The anatomy of a DQG certificate for maleic anhydride (C₄H₂O₃), (12e, 11o)

The model geometry is planar C2v, with these bond lengths in Å: C1–O1, C4–O2 1.19; C1–C2, C3–C4 1.49; C1–O3, C4–O3 1.37; C2–C3 1.33; C2–H1, C3–H2 1.07. Angles: O3–C1–C2 107°, O1–C1–C2 130°, H1–C2–C1 122°. H is the Coulomb Hamiltonian of 12 electrons in the 11 natural orbitals of a ¹A₁ CASSCF/6-31G solution, with 19 inner orbitals (11 a₁, 8 b₂) kept full. This finite model is defined by its integrals in double precision, and its lower bounds say nothing about the continuum.

Orbitals (C2v labels; main atomic weights):
1 (b₁): π(C4–O3, C1–O3); O3 2p 87%, C1/C4 2p 13%
2 (a₁): σ(C1–O1, C4–O2); O1/O2 2p 64%, C1/C4 2p 21%
3 (b₂): σ(C1–O1, C4–O2); O1/O2 2p 65%, C1/C4 2p 25%
4 (a₂): π(C1–O1, C4–O2); O1/O2 2p 58%, C1/C4 2p 41%
5 (b₁): π(C–O, C–C); O1/O2 2p 45%, C1/C4 2p 27%
6 (b₁): π(C2–C3); C2/C3 2p 72%, O1/O2 2p 27%
7 (a₂): mixed π; C2/C3 2p 58%, O1/O2 2p 23%
8 (a₂): π*(C–O, C–C); C2/C3 2p 40%, C1/C4 2p 39%
9 (b₁): π*(C–O); C1/C4 2p 55%, O1/O2 2p 27%
10 (a₁): σ*(C1–O1, C4–O2); C1/C4 2s 30%, O1/O2 2p 24%, C1/C4 2p 21%, non-valence 11%
11 (b₂): σ*(C1–O1, C4–O2); C1/C4 2p 29%, O1/O2 2p 23%, C1/C4 2s 21%, non-valence 12%

The determinant Φ with occupations |22222200000⟩ lies at −377.0234 hartree. E is H's lowest singlet eigenvalue, in millihartree (mEh) from there, and −E will be called the correlation energy. Which spin and symmetry blocks of the D, Q and G conditions carry the lower bound, and which squares hold its slack?

Energy bounds are rounded outwards (lower ones down, upper ones up). The gaps and percentages that follow come from the printed numbers, except the channels' shares in Φ and Ψ, which are rounded to add up to 100%.

⟨H⟩ is linear in the one- and two-electron density matrices (the moments), so its minimum under conditions that every state obeys is a lower bound, here certified in interval arithmetic. The minimizing moments are called the optimum. With annihilators a, occupations n = a†a and their total N, ⟨B†B⟩ ≥ 0 for any linear combination B of monomials aa (D), a†a† (Q) or a†a (G). For aaa (T1) or a†aa (T2), the three-electron terms cancel in ⟨B†B + BB†⟩ ≥ 0. T2′ is ⟨B†B + CC†⟩ ≥ 0, where C is of type a†aa and B adds single annihilators to it. The moments are spin-invariant, and obey the sum rules ⟨X(N − 12)⟩ = ⟨XS_z⟩ = 0 for X = 1 or a†a. So the 12 electrons form 21 singlet and 45 triplet pairs, and the 10 holes 15 and 30. The singlet operators are P(p,q) = (a_p↑a_q↓ + a_q↑a_p↓)/√2, P(p,p) = a_p↑a_p↓ and C(p,q) = (a†_p↑a_q↑ + a†_p↓a_q↓)/√2, and the triplets are represented by R(p,q) = a_p↑a_q↑ and M(p,q) = a†_p↑a_q↓. Each condition thus splits into a singlet and a triplet channel, which are matrices with a row for each operator.

Full CI (15,416 ¹A₁ functions) gives a state Ψ with the leading weights |22222200000⟩ 0.871, |22222020000⟩ 0.025, |22221111000⟩ 0.015, |22211210100⟩ 0.0076, |22211201100⟩ 0.0074, |22212110100⟩ 0.0064 and occupations 1.998, 1.980, 1.979, 1.939, 1.938, 1.896, 0.117, 0.057, 0.055, 0.021, 0.020. Ψ proves E ≤ −182.951 and is numerically exact, so a lower bound's gap to that is its own slack. DQG gives E ≥ −194.71 in 0.7 s, a gap of 11.759 mEh, or 6.4% of the correlation energy.

The multipliers found write H − L = Σ w B†B, with L the bound and w ≥ 0 in mEh, up to the sum rules and the spin average. So in Φ the squares add up to −L = 194.71 mEh. These are the largest, with the leading terms of each normalized B (all such details are uncertified).
block | terms of B that annihilate Φ | its other terms | w | ⟨B†B⟩ in Φ | product
G singlet A₁ | 0.60 C(3,11) + 0.60 C(2,10) − 0.21 C(5,9) + … | 0.12 C(1,1) − 0.09 C(3,3) − 0.09 C(9,5) − 0.09 C(2,2) − 0.08 C(7,4) + … | 1631 | 0.035 | 57.1
G singlet B₂ | 0.61 C(2,11) + 0.60 C(3,10) − 0.21 C(4,9) + … | −0.09 C(9,4) − 0.06 C(7,5) + 0.06 C(11,2) + 0.05 C(10,3) + 0.05 C(8,5) + … | 1308 | 0.024 | 31.4
G singlet B₂ | 0.36 C(10,11) + 0.35 C(11,10) + 0.35 C(2,3) + … | −0.04 C(7,6) + 0.04 C(9,4) − 0.04 C(10,3) − 0.04 C(8,5) + 0.03 C(7,5) + … | 2471 | 0.0085 | 21.0
G triplet B₂ | 0.64 M(6,8) + 0.48 M(6,7) + 0.38 M(5,8) + … | −0.15 M(7,6) − 0.09 M(8,6) − 0.07 M(7,5) − 0.06 M(8,5) + 0.04 M(9,4) + … | 333 | 0.040 | 13.3
That is 63% of the sum.

In Ψ they add up to the gap, and the bound would be exact if every B annihilated Ψ. These are the largest there.
block | terms of B that annihilate Φ | its other terms | w | ⟨B†B⟩ in Ψ | product
G singlet B₂ | 0.36 C(10,11) + 0.35 C(11,10) + 0.35 C(2,3) + … | −0.04 C(7,6) + 0.04 C(9,4) − 0.04 C(10,3) − 0.04 C(8,5) + 0.03 C(7,5) + … | 2471 | 0.00029 | 0.717
G singlet A₁ | 0.60 C(3,11) + 0.60 C(2,10) − 0.21 C(5,9) + … | 0.12 C(1,1) − 0.09 C(3,3) − 0.09 C(9,5) − 0.09 C(2,2) − 0.08 C(7,4) + … | 1631 | 0.00041 | 0.669
G singlet B₂ | 0.61 C(2,11) + 0.60 C(3,10) − 0.21 C(4,9) + … | −0.09 C(9,4) − 0.06 C(7,5) + 0.06 C(11,2) + 0.05 C(10,3) + 0.05 C(8,5) + … | 1308 | 0.00045 | 0.589
G singlet B₂ | 0.63 C(4,9) − 0.39 C(5,8) + 0.36 C(5,7) + … | 0.07 C(7,5) + 0.06 C(9,4) − 0.05 C(11,2) + 0.05 C(8,6) − 0.05 C(10,3) + … | 423 | 0.0011 | 0.465
That is 21% of the sum.

Each channel's share of those two sums, over all its squares before rounding, and the bound without it:
channel | rows | in Φ | in Ψ | E ≥ without it | factor on the gap
D singlet | 66 | 7% | 7% | −198.85 | ×1.35
D triplet | 55 | < 1% | 7% | −196.15 | ×1.12
Q singlet | 66 | 9% | 11% | −201.58 | ×1.58
Q triplet | 55 | < 1% | 4% | −195.75 | ×1.09
G singlet | 121 | 67% | 53% | −2603 | ×206
G triplet | 121 | 17% | 18% | −209.5 | ×2.26

Without the G singlet, the optimum violates G, for example on orbitals 2, 3 [σ(C1–O1, C4–O2)]. Take B₁ = a†₃↓a₂↓ and B₂ = a†₂↑a₃↑.
rounded mean of | Ψ | optimum
B₁†B₁ = n₂↓(1−n₃↓) = n₂↓ − n₂↓n₃↓ | 0.010 | 0.129
B₂†B₂ = (1−n₂↑)n₃↑ = n₃↑ − n₂↑n₃↑ | 0.010 | 0.117
B₁†B₂ = a†₂↓a₃↓a†₂↑a₃↑ = a†₂↑a†₂↓a₃↓a₃↑ | 0.002 | −0.311
In the last column the cross term's size exceeds the Cauchy–Schwarz limit √(0.129×0.117) = 0.123. For B = B₁ + B₂, ⟨B†B⟩ = 0.129 + 0.117 − 2×0.311 = −0.376, against 0.024 in Ψ.

Without the G triplet, the optimum violates G, for example on orbitals 8 [π*(C–O, C–C)] and 9 [π*(C–O)]. Take B₁ = a†₈↑a₉↓ and B₂ = a†₉↑a₈↓.
rounded mean of | Ψ | optimum
B₁†B₁ = (1−n₈↑)n₉↓ = n₉↓ − n₈↑n₉↓ | 0.0215 | 0.0084
B₂†B₂ = n₈↓(1−n₉↑) = n₈↓ − n₈↓n₉↑ | 0.0222 | 0.0068
B₁†B₂ = a†₉↓a₈↑a†₉↑a₈↓ = −a†₉↑a†₉↓a₈↓a₈↑ | −0.0058 | −0.0101
In the last column the cross term's size exceeds the Cauchy–Schwarz limit √(0.0084×0.0068) = 0.0076. For B = B₁ + B₂, ⟨B†B⟩ = 0.0084 + 0.0068 − 2×0.0101 = −0.0050, against 0.0321 in Ψ.

Without the Q singlet, the optimum violates Q, for example on orbitals 1 [π(C4–O3, C1–O3)] and 9 [π*(C–O)]. Take B₁ = a†₉↑a†₉↓ and B₂ = a†₁↑a†₁↓.
rounded mean of | Ψ | optimum
B₁†B₁ = (1−n₉↑)(1−n₉↓) = 1 − n₉↑ − n₉↓ + n₉↑n₉↓ | 0.954 | 0.959
B₂†B₂ = (1−n₁↑)(1−n₁↓) = 1 − n₁↑ − n₁↓ + n₁↑n₁↓ | 0.001 | −0.003
B₁†B₂ = a₉↓a₉↑a†₁↑a†₁↓ = a†₁↑a†₁↓a₉↓a₉↑ | −0.021 | −0.078
The last column's −0.003 for B₂ is already impossible, and the cross term makes it worse. For B = B₁ + 8B₂, ⟨B†B⟩ = 0.959 − 64×0.003 − 16×0.078 = −0.481, against 0.682 in Ψ.

Without the D singlet, the optimum violates D, for example on orbitals 6 [π(C2–C3)], 7 [mixed π] and 8 [π*(C–O, C–C)]. Take B₁ = a₆↓a₆↑, B₂ = a₇↓a₇↑ and B₃ = a₈↓a₈↑.
rounded mean of | Ψ | optimum
B₁†B₁ = n₆↑n₆↓ | 0.9321 | 0.9273
B₂†B₂ = n₇↑n₇↓ | 0.0355 | 0.0437
B₃†B₃ = n₈↑n₈↓ | 0.0071 | 0.0061
B₁†B₂ = a†₆↑a†₆↓a₇↓a₇↑ | −0.1572 | −0.1765
B₁†B₃ = a†₆↑a†₆↓a₈↓a₈↑ | −0.0510 | −0.0649
B₂†B₃ = a†₇↑a†₇↓a₈↓a₈↑ | 0.0128 | 0.0037
For B = B₁ + 3B₂ + 5B₃, the last column gives ⟨B†B⟩ = 0.9273 + 9×0.0437 + 25×0.0061 − 6×0.1765 − 10×0.0649 + 30×0.0037 = −0.1239, against 0.3599 in Ψ.

Without the D triplet, the optimum violates D, for example on orbitals 2, 3 [σ(C1–O1, C4–O2)] and 10, 11 [σ*(C1–O1, C4–O2)]. Take B₁ = a₁₀↑a₂↑ and B₂ = a₁₁↑a₃↑.
rounded mean of | Ψ | optimum
B₁†B₁ = n₂↑n₁₀↑ | 0.0056 | 0.0044
B₂†B₂ = n₃↑n₁₁↑ | 0.0050 | 0.0033
B₁†B₂ = a†₂↑a†₁₀↑a₁₁↑a₃↑ | −0.0047 | −0.0047
In the last column the cross term's size exceeds the Cauchy–Schwarz limit √(0.0044×0.0033) = 0.0038. For B = B₁ + B₂, ⟨B†B⟩ = 0.0044 + 0.0033 − 2×0.0047 = −0.0017, against 0.0012 in Ψ.

Dropping a single symmetry block of G gives these lower bounds, and factors on the gap.
symmetry | rows | singlet | triplet
A₁ | 33 | −561 (×32.1) | −200.69 (×1.51)
A₂ | 28 | −203.4 (×1.74) | −194.74 (×1.00)
B₁ | 28 | −203.5 (×1.75) | −194.74 (×1.00)
B₂ | 32 | −2587 (×204) | −207.9 (×2.12)

Adding three-index channels to DQG, one at a time:
added | rows | E ≥ | gap closed | seconds
T1 doublet | 440 | −187.72 | 59% | 1.8
T1 quartet | 165 | −192.69 | 17% | 0.9
T2′ doublet | 1342 | −183.400 | 96% | 14
T2′ quartet | 605 | −187.75 | 59% | 2.3
all four | 2552 | −183.400 | 96% | 21